# A lower bound for every wave function made of electron pairs in fixed orbitals: two C–H σ bonds and one lone pair of the methyl anion with the three bonds at C in one plane

The methyl anion (CH₃⁻, SMILES [CH3-]), with the three bonds at C in one plane. Bond lengths in Å: C–H3, C–H4 1.15. We keep 6 electrons in 5 localized RHF/6-31G orbitals, and freeze the other 4. Filled in the mean field: 1 = σ(C–H3), 2 = σ(C–H4), 3 = p(C). Empty: 4 = σ*(C–H3), 5 = σ*(C–H4). Only h_pp and the Coulomb and exchange integrals are kept, as no others matter below.

H = Σ h_pq E_pq + ½ Σ (pq|rs) (E_pq E_rs − δ_qr E_ps), where E_pq = a†_p↑ a_q↑ + a†_p↓ a_q↓. It is defined by these rounded integrals, in units of 10 millihartree, with h_pq = h_qp and (pq|rs) = (qp|rs) = (rs|pq). Any others are zero.
h11 = −249, h22 = −249, h33 = −211, h44 = −179, h55 = −179
(11|11) = 64, (11|22) = 36, (11|33) = 43, (11|44) = 61, (11|55) = 39, (22|22) = 64, (22|33) = 43, (22|44) = 39, (22|55) = 61, (33|33) = 50, (33|44) = 45, (33|55) = 45, (44|44) = 63, (44|55) = 42, (55|55) = 63
(12|12) = 1, (13|13) = 4, (14|14) = 15, (15|15) = 2, (23|23) = 4, (24|24) = 2, (25|25) = 15, (34|34) = 2, (35|35) = 2, (45|45) = 2

Proved bounds are rounded outwards, the gaps between them come from the printed numbers, and a number after “at most” is rounded up. Means, estimates and other approximate numbers below are rounded one at a time, so a list of them can miss its exact total in the last digit, and one that shows as zero may just be small.

Let E be the lowest energy of 6 electrons among states in which each of these orbitals is either empty or doubly occupied (seniority zero). They include perfect pairing, the antisymmetrized geminal power and pair coupled cluster in these orbitals, so a lower bound on E limits the expectation value of H in any of those wave functions.

## Pairs as hard-core bosons

Let b_p = a_p↓ a_p↑ and N_p = b_p†b_p, which is 0 or 1. The b of different orbitals commute, and b_p b_p† = 1 − N_p. On these states
H = Σ_p (2 h_pp + (pp|pp)) N_p + Σ_{p<q} (4 (pp|qq) − 2 K_pq) N_p N_q + Σ_{p<q} K_pq (b_p†b_q + b_q†b_p),
with K_pq = (pq|pq). Count departures from the mean-field state Φ by x_i = 1 − N_i for its filled orbitals and x_a = N_a for its empty ones. Then the first two sums are
D = −770 + 128 x1 + 128 x2 + 44 x3 + 247 x4 + 247 x5 + 142 x1x2 + 164 x1x3 − 214 x1x4 − 152 x1x5 + 164 x2x3 − 152 x2x4 − 214 x2x5 − 176 x3x4 − 176 x3x5 + 164 x4x5

## A trial state

Moving a pair from i to a raises D by some Δ. If that were the only excitation, it would have the amplitude −t, with t = K/(Δ/2 + √(Δ²/4 + K²)), and would lower the energy by K t. These are the main ones.

| i → a | K | Δ | t | K t |
| --- | --- | --- | --- | --- |
| 1 → 4 | 15 | 161 | 0.0924 | 1.39 |
| 1 → 5 | 2 | 223 | 0.009 | 0.02 |
| 2 → 4 | 2 | 223 | 0.009 | 0.02 |
| 2 → 5 | 15 | 161 | 0.0924 | 1.39 |
| 3 → 4 | 2 | 115 | 0.017 | 0.03 |
| 3 → 5 | 2 | 115 | 0.017 | 0.03 |

Tuning the amplitudes numerically for the lowest energy gives
ψ = exp(−0.09 b4†b1 − 0.01 b5†b1 − 0.01 b4†b2 − 0.09 b5†b2 − 0.01 b4†b3 − 0.01 b5†b3) Φ.
Summing exactly over its 10 configurations gives ⟨x⟩ ≈ (0.008, 0.008, 0.000, 0.008, 0.008). D has the mean −767.346 and the hops −5.487, both rounded up, so E ≤ −772.83.

## A nearly linear bound on D

The squares will need a positive multiple of each x, so first get rid of most of D's products. They are large, but they are nearly those of the square of the total charge. With y_i = −x_i and y_a = x_a, the sum Σ y is zero, so we may subtract (Σ λ_p y_p)(Σ y). That takes λ_p + λ_q from the coefficient of each y_p y_q, and λ_p from that of x_p, as x² = x. If every y_p y_q had the same coefficient, taking each λ to be half of it would remove them all. In general we tune the λ numerically for the best final bound, together with the bounds on the products that remain. That tuning allows the square of any combination of the b, or of the b†, and not only the simpler squares in the next section. Tuning the λ, with general squares and nothing rounded, reaches a lower bound of about −772.85 (computed, not proved). With
λ = (70, 70, 94, 82, 82),
D = −770 + 58 x1 + 58 x2 − 50 x3 + 165 x4 + 165 x5 + 2 x1x2 − 62 x1x4 − 62 x2x5
Drop the positive products. Bound each negative one by its own x, using x_p (1 − x_q) ≥ 0:
−62 x1x4 ≥ −62 x1, −62 x2x5 ≥ −62 x2
That leaves
D ≥ −770 − 4 x1 − 4 x2 − 50 x3 + 165 x4 + 165 x5

## Squares that vanish to first order

To first order in its amplitudes, a state like ψ is annihilated by B_i = b_i† + Σ_a t_ia b_a† and by B_a = b_a + Σ_i t_ia b_i. Subtract Σ z_p B_p†B_p from H. That removes the hop between i and a exactly if t_ia = K_ia/(z_i + z_a). The squares of the B also contain z_p x_p + r_p (1 − x_p), where r_p = Σ_q z_q t_pq², which we round up, and the r are what lowers the bound. A hop c between two filled or two empty orbitals becomes a square when |c| (x_p + x_q) is added, so that is taken from the x too. The z should be as large as all this allows. Subtracting μ Σ y trades the filled orbitals' coefficients against the empty ones'. The numerically tuned value μ = 111 leaves room for
z = (102.7, 102.7, 53.2, 53.2, 53.2)
B1 = b1† + (15/155.9) b4† + (2/155.9) b5†
B2 = b2† + (2/155.9) b4† + (15/155.9) b5†
B3 = b3† + (2/106.4) b4† + (2/106.4) b5†
B4 = b4 + (15/155.9) b1 + (2/155.9) b2 + (2/106.4) b3
B5 = b5 + (2/155.9) b1 + (15/155.9) b2 + (2/106.4) b3

The squares' cross terms also change the hops between two filled or two empty orbitals, to c = K_pq − Σ_s z_s t_ps t_qs. The table below adds up their unrounded sizes for each orbital, and rounds up. The c are about
0.87 for 1–2, 3.89 for 1–3, 3.89 for 2–3, 1.73 for 4–5

| orbital | coefficient of x, with μ | z | r | sizes of its leftover hops | what is left |
| --- | --- | --- | --- | --- | --- |
| 1 | 107 | 102.7 | 0.502 | 4.76 | 0.042 |
| 2 | 107 | 102.7 | 0.502 | 4.76 | 0.042 |
| 3 | 61 | 53.2 | 0.038 | 7.79 | 0.048 |
| 4 | 54 | 53.2 | 0.987 | 1.73 | 0.057 |
| 5 | 54 | 53.2 | 0.987 | 1.73 | 0.057 |

No leftover is negative. Hence E ≥ −770 − 0.502 − 0.502 − 0.038 − 0.987 − 0.987 = −773.016.

The lower bound is at most 0.19 below the upper bound. Evaluating each nonnegative part in ψ shows where that slack lies.

| part | slack |
| --- | --- |
| the squares for the filled orbitals | 0.02 |
| the squares for the empty orbitals | 0.01 |
| the squares for the leftover hops | 0.13 |
| the products that were dropped or bounded | 0.01 |
| the leftover terms in x, and rounding | 0.00 |
| rounding of the total and of the rows above | 0.02 |

## Putting the other hops to work

A hop K between two filled or two empty orbitals was paid for by the plain square of b_p + b_q or its adjoint, which doesn't vanish on ψ. Use the square of B_p + B_q instead. It pays for part of the main hops as well, and should win back up to about K Σ_s (t_ps + t_qs)².

| hop | K | estimated gain |
| --- | --- | --- |
| 1–2 | 1 | 0.02 |
| 1–3 | 4 | 0.06 |
| 2–3 | 4 | 0.06 |
| 4–5 | 2 | 0.05 |

Do this for 1–2, 1–3, 2–3 and 4–5. So subtract Σ Z_pq B_p†B_q, where the matrix Z has z on its diagonal and these K off it, and is positive definite. The amplitudes must now solve Σ_j Z_ij t_ja + Σ_b t_ib Z_ba = K_ia, and r_p = Σ t_pq Z_qs t_sp. With μ = 108, take
z = (104.2, 104.2, 57.8, 57.6, 57.6)
B1 = b1† + 0.0922 b4† + 0.0103 b5†
B2 = b2† + 0.0103 b4† + 0.0922 b5†
B3 = b3† + 0.0135 b4† + 0.0135 b5†
B4 = b4 + 0.0922 b1 + 0.0103 b2 + 0.0135 b3
B5 = b5 + 0.0103 b1 + 0.0922 b2 + 0.0135 b3

The squares' cross terms also change the hops between two filled or two empty orbitals, to c = K_pq − Z_pq − Σ t_ps Z_su t_uq. The table below adds up their unrounded sizes for each orbital, and rounds up. The c are about
−0.13 for 1–2, −0.08 for 1–3, −0.08 for 2–3, −0.23 for 4–5

| orbital | coefficient of x, with μ | z | r | sizes of its leftover hops | what is left |
| --- | --- | --- | --- | --- | --- |
| 1 | 104 | 104.2 | 0.5 | 0.21 | 0.09 |
| 2 | 104 | 104.2 | 0.5 | 0.21 | 0.09 |
| 3 | 58 | 57.8 | 0.022 | 0.17 | 0.052 |
| 4 | 57 | 57.6 | 0.921 | 0.23 | 0.091 |
| 5 | 57 | 57.6 | 0.921 | 0.23 | 0.091 |

No leftover is negative. Rounding the amplitudes leaves hops between filled and empty orbitals whose sizes add up to at most 0.022. Hence E ≥ −770 − 0.5 − 0.5 − 0.022 − 0.921 − 0.921 − 0.022 = −772.886.

The lower bound is at most 0.06 below the upper bound. Evaluating each nonnegative part in ψ shows where that slack lies.

| part | slack |
| --- | --- |
| the squares for the filled orbitals | 0.00 |
| the squares for the empty orbitals | 0.00 |
| the squares for the leftover hops | 0.01 |
| the products that were dropped or bounded | 0.01 |
| the leftover terms in x, and rounding | 0.03 |
| rounding of the total and of the rows above | 0.01 |

## Testing a natural-orbital functional

Piris's functional PNOF7 prescribes the means of x_p x_q and b_p†b_q directly, without a wave function. Pair the orbitals as 1–4 and 2–5, and let φ_p = √(⟨x_p⟩(1 − ⟨x_p⟩)). The two orbitals of a pair are excited together, with ⟨b_i†b_a⟩ = −φ_i. Orbitals of different pairs are excited independently, and yet have ⟨b_p†b_q⟩ = −φ_p φ_q. With ⟨x⟩ = 0.009 and 0.009 for the pairs, which is near its minimum, and 0 for any other orbital, its energy is about −772.89. That is very close to the proved bound, so we draw no conclusion from it.

## Result

So, rounding outwards, −772.89 ≤ E ≤ −772.83 is proved for this Hamiltonian. The window is 0.06 wide (about 0.60 millihartree), against the 2.83 by which the upper bound lies below the mean-field determinant. Diagonalizing in floating point gives E ≈ −772.84, which isn't part of the proof.

# The same method for two C–H σ bonds and one lone pair of the methyl anion with the three bonds at C each 24° out of plane

The methyl anion (CH₃⁻, SMILES [CH3-]), with the three bonds at C each 24° out of plane. Bond lengths in Å: C–H3, C–H4 1.15. We keep 6 electrons in 5 localized RHF/6-31G orbitals, and freeze the other 4. Filled in the mean field: 1 = σ(C–H3), 2 = σ(C–H4), 3 = sp(C). Empty: 4 = σ*(C–H3), 5 = σ*(C–H4). Only h_pp and the Coulomb and exchange integrals are kept, as no others matter below.

H = Σ h_pq E_pq + ½ Σ (pq|rs) (E_pq E_rs − δ_qr E_ps), where E_pq = a†_p↑ a_q↑ + a†_p↓ a_q↓. It is defined by these rounded integrals, in units of 10 millihartree, with h_pq = h_qp and (pq|rs) = (qp|rs) = (rs|pq). Any others are zero.
h11 = −247, h22 = −247, h33 = −219, h44 = −180, h55 = −180
(11|11) = 64, (11|22) = 37, (11|33) = 40, (11|44) = 60, (11|55) = 40, (22|22) = 64, (22|33) = 40, (22|44) = 40, (22|55) = 60, (33|33) = 59, (33|44) = 45, (33|55) = 45, (44|44) = 62, (44|55) = 44, (55|55) = 62
(12|12) = 1, (13|13) = 2, (14|14) = 15, (15|15) = 2, (23|23) = 2, (24|24) = 2, (25|25) = 15, (34|34) = 3, (35|35) = 3, (45|45) = 2

Let E be the lowest energy of 6 electrons among states in which each of these orbitals is either empty or doubly occupied (seniority zero).

## Pairs as hard-core bosons

On these states
H = Σ_p (2 h_pp + (pp|pp)) N_p + Σ_{p<q} (4 (pp|qq) − 2 K_pq) N_p N_q + Σ_{p<q} K_pq (b_p†b_q + b_q†b_p),
with K_pq = (pq|pq). Count departures from the mean-field state Φ by x_i = 1 − N_i for its filled orbitals and x_a = N_a for its empty ones. Then the first two sums are
D = −781 + 128 x1 + 128 x2 + 67 x3 + 242 x4 + 242 x5 + 146 x1x2 + 156 x1x3 − 210 x1x4 − 156 x1x5 + 156 x2x3 − 156 x2x4 − 210 x2x5 − 174 x3x4 − 174 x3x5 + 172 x4x5

## A trial state

| i → a | K | Δ | t | K t |
| --- | --- | --- | --- | --- |
| 1 → 4 | 15 | 160 | 0.0929 | 1.39 |
| 1 → 5 | 2 | 214 | 0.009 | 0.02 |
| 2 → 4 | 2 | 214 | 0.009 | 0.02 |
| 2 → 5 | 15 | 160 | 0.0929 | 1.39 |
| 3 → 4 | 3 | 135 | 0.022 | 0.07 |
| 3 → 5 | 3 | 135 | 0.022 | 0.07 |

Tuning the amplitudes numerically for the lowest energy gives
ψ = exp(−0.09 b4†b1 − 0.01 b5†b1 − 0.01 b4†b2 − 0.09 b5†b2 − 0.02 b4†b3 − 0.02 b5†b3) Φ.
Summing exactly over its 10 configurations gives ⟨x⟩ ≈ (0.008, 0.008, 0.001, 0.009, 0.009). D has the mean −778.279 and the hops −5.644, both rounded up, so E ≤ −783.92.

## A nearly linear bound on D

With y_i = −x_i and y_a = x_a, the sum Σ y is zero, so we may subtract (Σ λ_p y_p)(Σ y). Tuning the λ, with general squares and nothing rounded, reaches a lower bound of about −783.94 (computed, not proved). With
λ = (70, 70, 86, 86, 86),
D = −781 + 58 x1 + 58 x2 − 19 x3 + 156 x4 + 156 x5 + 6 x1x2 − 54 x1x4 − 54 x2x5 − 2 x3x4 − 2 x3x5
Drop the positive products. Bound each negative one by its own x, using x_p (1 − x_q) ≥ 0:
−54 x1x4 ≥ −54 x1, −54 x2x5 ≥ −54 x2, −2 x3x4 ≥ −2 x3, −2 x3x5 ≥ −2 x3
That leaves
D ≥ −781 + 4 x1 + 4 x2 − 23 x3 + 156 x4 + 156 x5

## Squares that vanish to first order

Subtract Σ z_p B_p†B_p from H. That removes the hop between i and a exactly if t_ia = K_ia/(z_i + z_a). The numerically tuned value μ = 91 leaves room for
z = (92.8, 92.8, 64.3, 64.1, 64.1)
B1 = b1† + (15/156.9) b4† + (2/156.9) b5†
B2 = b2† + (2/156.9) b4† + (15/156.9) b5†
B3 = b3† + (3/128.4) b4† + (3/128.4) b5†
B4 = b4 + (15/156.9) b1 + (2/156.9) b2 + (3/128.4) b3
B5 = b5 + (2/156.9) b1 + (15/156.9) b2 + (3/128.4) b3

The squares' cross terms also change the hops between two filled or two empty orbitals, to c = K_pq − Σ_s z_s t_ps t_qs. The table below adds up their unrounded sizes for each orbital, and rounds up. The c are about
0.84 for 1–2, 1.84 for 1–3, 1.84 for 2–3, 1.74 for 4–5

| orbital | coefficient of x, with μ | z | r | sizes of its leftover hops | what is left |
| --- | --- | --- | --- | --- | --- |
| 1 | 95 | 92.8 | 0.597 | 2.69 | 0.107 |
| 2 | 95 | 92.8 | 0.597 | 2.69 | 0.107 |
| 3 | 68 | 64.3 | 0.07 | 3.68 | 0.09 |
| 4 | 65 | 64.1 | 0.899 | 1.74 | 0.059 |
| 5 | 65 | 64.1 | 0.899 | 1.74 | 0.059 |

No leftover is negative. Hence E ≥ −781 − 0.597 − 0.597 − 0.07 − 0.899 − 0.899 = −784.062.

The lower bound is at most 0.15 below the upper bound.

| part | slack |
| --- | --- |
| the squares for the filled orbitals | 0.01 |
| the squares for the empty orbitals | 0.01 |
| the squares for the leftover hops | 0.10 |
| the products that were dropped or bounded | 0.01 |
| the leftover terms in x, and rounding | 0.01 |
| rounding of the total and of the rows above | 0.01 |

## Putting the other hops to work

A hop K between two filled or two empty orbitals was paid for by the plain square of b_p + b_q or its adjoint, which doesn't vanish on ψ. Use the square of B_p + B_q instead.

| hop | K | estimated gain |
| --- | --- | --- |
| 1–2 | 1 | 0.02 |
| 1–3 | 2 | 0.03 |
| 2–3 | 2 | 0.03 |
| 4–5 | 2 | 0.05 |

Do this for 1–2, 1–3, 2–3 and 4–5. So subtract Σ Z_pq B_p†B_q, where the matrix Z has z on its diagonal and these K off it, and is positive definite. The amplitudes must now solve Σ_j Z_ij t_ja + Σ_b t_ib Z_ba = K_ia, and r_p = Σ t_pq Z_qs t_sp. With μ = 90, take
z = (94.2, 94.2, 66.7, 66.6, 66.6)
B1 = b1† + 0.0928 b4† + 0.0104 b5†
B2 = b2† + 0.0104 b4† + 0.0928 b5†
B3 = b3† + 0.0206 b4† + 0.0206 b5†
B4 = b4 + 0.0928 b1 + 0.0104 b2 + 0.0206 b3
B5 = b5 + 0.0104 b1 + 0.0928 b2 + 0.0206 b3

The squares' cross terms also change the hops between two filled or two empty orbitals, to c = K_pq − Z_pq − Σ t_ps Z_su t_uq. The table below adds up their unrounded sizes for each orbital, and rounds up. The c are about
−0.15 for 1–2, −0.15 for 1–3, −0.15 for 2–3, −0.23 for 4–5

| orbital | coefficient of x, with μ | z | r | sizes of its leftover hops | what is left |
| --- | --- | --- | --- | --- | --- |
| 1 | 94 | 94.2 | 0.585 | 0.3 | 0.085 |
| 2 | 94 | 94.2 | 0.585 | 0.3 | 0.085 |
| 3 | 67 | 66.7 | 0.059 | 0.3 | 0.059 |
| 4 | 66 | 66.6 | 0.861 | 0.23 | 0.031 |
| 5 | 66 | 66.6 | 0.861 | 0.23 | 0.031 |

No leftover is negative. Rounding the amplitudes leaves hops between filled and empty orbitals whose sizes add up to at most 0.04. Hence E ≥ −781 − 0.585 − 0.585 − 0.059 − 0.861 − 0.861 − 0.04 = −783.991.

The lower bound is at most 0.08 below the upper bound.

| part | slack |
| --- | --- |
| the squares for the filled orbitals | 0.00 |
| the squares for the empty orbitals | 0.00 |
| the squares for the leftover hops | 0.01 |
| the products that were dropped or bounded | 0.01 |
| the leftover terms in x, and rounding | 0.04 |
| rounding of the total and of the rows above | 0.02 |

## Testing a natural-orbital functional

Piris's functional PNOF7 prescribes the means of x_p x_q and b_p†b_q directly, without a wave function. Pair the orbitals as 1–4 and 2–5, and let φ_p = √(⟨x_p⟩(1 − ⟨x_p⟩)). With ⟨x⟩ = 0.009 and 0.009 for the pairs, which is near its minimum, and 0 for any other orbital, its energy is about −783.91. That is above the proved bound, so this test doesn't rule these means out.

## Result

So, rounding outwards, −784.00 ≤ E ≤ −783.92 is proved for this Hamiltonian. The window is 0.08 wide (about 0.80 millihartree), against the 2.92 by which the upper bound lies below the mean-field determinant. Diagonalizing in floating point gives E ≈ −783.93, which isn't part of the proof.

# The same method for two C–H σ bonds and one lone pair of the methyl anion with the three bonds at C each 40° out of plane

The methyl anion (CH₃⁻, SMILES [CH3-]), with the three bonds at C each 40° out of plane. Bond lengths in Å: C–H3, C–H4 1.15. We keep 6 electrons in 5 localized RHF/6-31G orbitals, and freeze the other 4. Filled in the mean field: 1 = σ(C–H3), 2 = σ(C–H4), 3 = sp(C). Empty: 4 = σ*(C–H3), 5 = σ*(C–H4). Only h_pp and the Coulomb and exchange integrals are kept, as no others matter below.

H = Σ h_pq E_pq + ½ Σ (pq|rs) (E_pq E_rs − δ_qr E_ps), where E_pq = a†_p↑ a_q↑ + a†_p↓ a_q↓. It is defined by these rounded integrals, in units of 10 millihartree, with h_pq = h_qp and (pq|rs) = (qp|rs) = (rs|pq). Any others are zero.
h11 = −246, h22 = −246, h33 = −225, h44 = −182, h55 = −182
(11|11) = 63, (11|22) = 39, (11|33) = 39, (11|44) = 59, (11|55) = 41, (22|22) = 63, (22|33) = 39, (22|44) = 41, (22|55) = 59, (33|33) = 61, (33|44) = 45, (33|55) = 45, (44|44) = 61, (44|55) = 45, (55|55) = 61
(12|12) = 2, (13|13) = 2, (14|14) = 15, (15|15) = 2, (23|23) = 2, (24|24) = 2, (25|25) = 15, (34|34) = 4, (35|35) = 4, (45|45) = 2

Let E be the lowest energy of 6 electrons among states in which each of these orbitals is either empty or doubly occupied (seniority zero).

## Pairs as hard-core bosons

On these states
H = Σ_p (2 h_pp + (pp|pp)) N_p + Σ_{p<q} (4 (pp|qq) − 2 K_pq) N_p N_q + Σ_{p<q} K_pq (b_p†b_q + b_q†b_p),
with K_pq = (pq|pq). Count departures from the mean-field state Φ by x_i = 1 − N_i for its filled orbitals and x_a = N_a for its empty ones. Then the first two sums are
D = −791 + 125 x1 + 125 x2 + 85 x3 + 235 x4 + 235 x5 + 152 x1x2 + 152 x1x3 − 206 x1x4 − 160 x1x5 + 152 x2x3 − 160 x2x4 − 206 x2x5 − 172 x3x4 − 172 x3x5 + 176 x4x5

## A trial state

| i → a | K | Δ | t | K t |
| --- | --- | --- | --- | --- |
| 1 → 4 | 15 | 154 | 0.0965 | 1.45 |
| 1 → 5 | 2 | 200 | 0.010 | 0.02 |
| 2 → 4 | 2 | 200 | 0.010 | 0.02 |
| 2 → 5 | 15 | 154 | 0.0965 | 1.45 |
| 3 → 4 | 4 | 148 | 0.027 | 0.11 |
| 3 → 5 | 4 | 148 | 0.027 | 0.11 |

Tuning the amplitudes numerically for the lowest energy gives
ψ = exp(−0.1 b4†b1 − 0.01 b5†b1 − 0.01 b4†b2 − 0.1 b5†b2 − 0.03 b4†b3 − 0.03 b5†b3) Φ.
Summing exactly over its 10 configurations gives ⟨x⟩ ≈ (0.010, 0.010, 0.002, 0.011, 0.011). D has the mean −787.649 and the hops −6.445, both rounded up, so E ≤ −794.09.

## A nearly linear bound on D

With y_i = −x_i and y_a = x_a, the sum Σ y is zero, so we may subtract (Σ λ_p y_p)(Σ y). Tuning the λ, with general squares and nothing rounded, reaches a lower bound of about −794.13 (computed, not proved). With
λ = (72, 72, 80, 88, 88),
D = −791 + 53 x1 + 53 x2 + 5 x3 + 147 x4 + 147 x5 + 8 x1x2 − 46 x1x4 − 46 x2x5 − 4 x3x4 − 4 x3x5
Drop the positive products. Bound each negative one by its own x, using x_p (1 − x_q) ≥ 0:
−46 x1x4 ≥ −46 x1, −46 x2x5 ≥ −46 x2, −4 x3x4 ≥ −4 x3, −4 x3x5 ≥ −4 x3
That leaves
D ≥ −791 + 7 x1 + 7 x2 − 3 x3 + 147 x4 + 147 x5

## Squares that vanish to first order

Subtract Σ z_p B_p†B_p from H. That removes the hop between i and a exactly if t_ia = K_ia/(z_i + z_a). The numerically tuned value μ = 76 leaves room for
z = (80, 80, 69.5, 70.1, 70.1)
B1 = b1† + (15/150.1) b4† + (2/150.1) b5†
B2 = b2† + (2/150.1) b4† + (15/150.1) b5†
B3 = b3† + (4/139.6) b4† + (4/139.6) b5†
B4 = b4 + (15/150.1) b1 + (2/150.1) b2 + (4/139.6) b3
B5 = b5 + (2/150.1) b1 + (15/150.1) b2 + (4/139.6) b3

The squares' cross terms also change the hops between two filled or two empty orbitals, to c = K_pq − Σ_s z_s t_ps t_qs. The table below adds up their unrounded sizes for each orbital, and rounds up. The c are about
1.81 for 1–2, 1.77 for 1–3, 1.77 for 2–3, 1.73 for 4–5

| orbital | coefficient of x, with μ | z | r | sizes of its leftover hops | what is left |
| --- | --- | --- | --- | --- | --- |
| 1 | 83 | 80 | 0.713 | 3.59 | 0.123 |
| 2 | 83 | 80 | 0.713 | 3.59 | 0.123 |
| 3 | 73 | 69.5 | 0.116 | 3.55 | 0.066 |
| 4 | 71 | 70.1 | 0.871 | 1.73 | 0.041 |
| 5 | 71 | 70.1 | 0.871 | 1.73 | 0.041 |

No leftover is negative. Hence E ≥ −791 − 0.713 − 0.713 − 0.116 − 0.871 − 0.871 = −794.284.

The lower bound is at most 0.20 below the upper bound.

| part | slack |
| --- | --- |
| the squares for the filled orbitals | 0.00 |
| the squares for the empty orbitals | 0.01 |
| the squares for the leftover hops | 0.16 |
| the products that were dropped or bounded | 0.02 |
| the leftover terms in x, and rounding | 0.01 |

## Putting the other hops to work

A hop K between two filled or two empty orbitals was paid for by the plain square of b_p + b_q or its adjoint, which doesn't vanish on ψ. Use the square of B_p + B_q instead.

| hop | K | estimated gain |
| --- | --- | --- |
| 1–2 | 2 | 0.05 |
| 1–3 | 2 | 0.04 |
| 2–3 | 2 | 0.04 |
| 4–5 | 2 | 0.06 |

Do this for 1–2, 1–3, 2–3 and 4–5. So subtract Σ Z_pq B_p†B_q, where the matrix Z has z on its diagonal and these K off it, and is positive definite. The amplitudes must now solve Σ_j Z_ij t_ja + Σ_b t_ib Z_ba = K_ia, and r_p = Σ t_pq Z_qs t_sp. With μ = 75, take
z = (82.2, 82.2, 71.6, 72.5, 72.5)
B1 = b1† + 0.0964 b4† + 0.0101 b5†
B2 = b2† + 0.0101 b4† + 0.0964 b5†
B3 = b3† + 0.0259 b4† + 0.0259 b5†
B4 = b4 + 0.0964 b1 + 0.0101 b2 + 0.0259 b3
B5 = b5 + 0.0101 b1 + 0.0964 b2 + 0.0259 b3

The squares' cross terms also change the hops between two filled or two empty orbitals, to c = K_pq − Z_pq − Σ t_ps Z_su t_uq. The table below adds up their unrounded sizes for each orbital, and rounds up. The c are about
−0.16 for 1–2, −0.21 for 1–3, −0.21 for 2–3, −0.24 for 4–5

| orbital | coefficient of x, with μ | z | r | sizes of its leftover hops | what is left |
| --- | --- | --- | --- | --- | --- |
| 1 | 82 | 82.2 | 0.686 | 0.37 | 0.116 |
| 2 | 82 | 82.2 | 0.686 | 0.37 | 0.116 |
| 3 | 72 | 71.6 | 0.1 | 0.42 | 0.08 |
| 4 | 72 | 72.5 | 0.836 | 0.24 | 0.096 |
| 5 | 72 | 72.5 | 0.836 | 0.24 | 0.096 |

No leftover is negative. Rounding the amplitudes leaves hops between filled and empty orbitals whose sizes add up to at most 0.017. Hence E ≥ −791 − 0.686 − 0.686 − 0.1 − 0.836 − 0.836 − 0.017 = −794.161.

The lower bound is at most 0.08 below the upper bound.

| part | slack |
| --- | --- |
| the squares for the filled orbitals | 0.01 |
| the squares for the empty orbitals | 0.01 |
| the squares for the leftover hops | 0.01 |
| the products that were dropped or bounded | 0.02 |
| the leftover terms in x, and rounding | 0.03 |

## Testing a natural-orbital functional

Piris's functional PNOF7 prescribes the means of x_p x_q and b_p†b_q directly, without a wave function. Pair the orbitals as 1–4 and 2–5, and let φ_p = √(⟨x_p⟩(1 − ⟨x_p⟩)). With ⟨x⟩ = 0.01 and 0.01 for the pairs, which is near its minimum, and 0 for any other orbital, its energy is about −794.05. That is above the proved bound, so this test doesn't rule these means out.

## Result

So, rounding outwards, −794.17 ≤ E ≤ −794.09 is proved for this Hamiltonian. The window is 0.08 wide (about 0.80 millihartree), against the 3.09 by which the upper bound lies below the mean-field determinant. Diagonalizing in floating point gives E ≈ −794.11, which isn't part of the proof.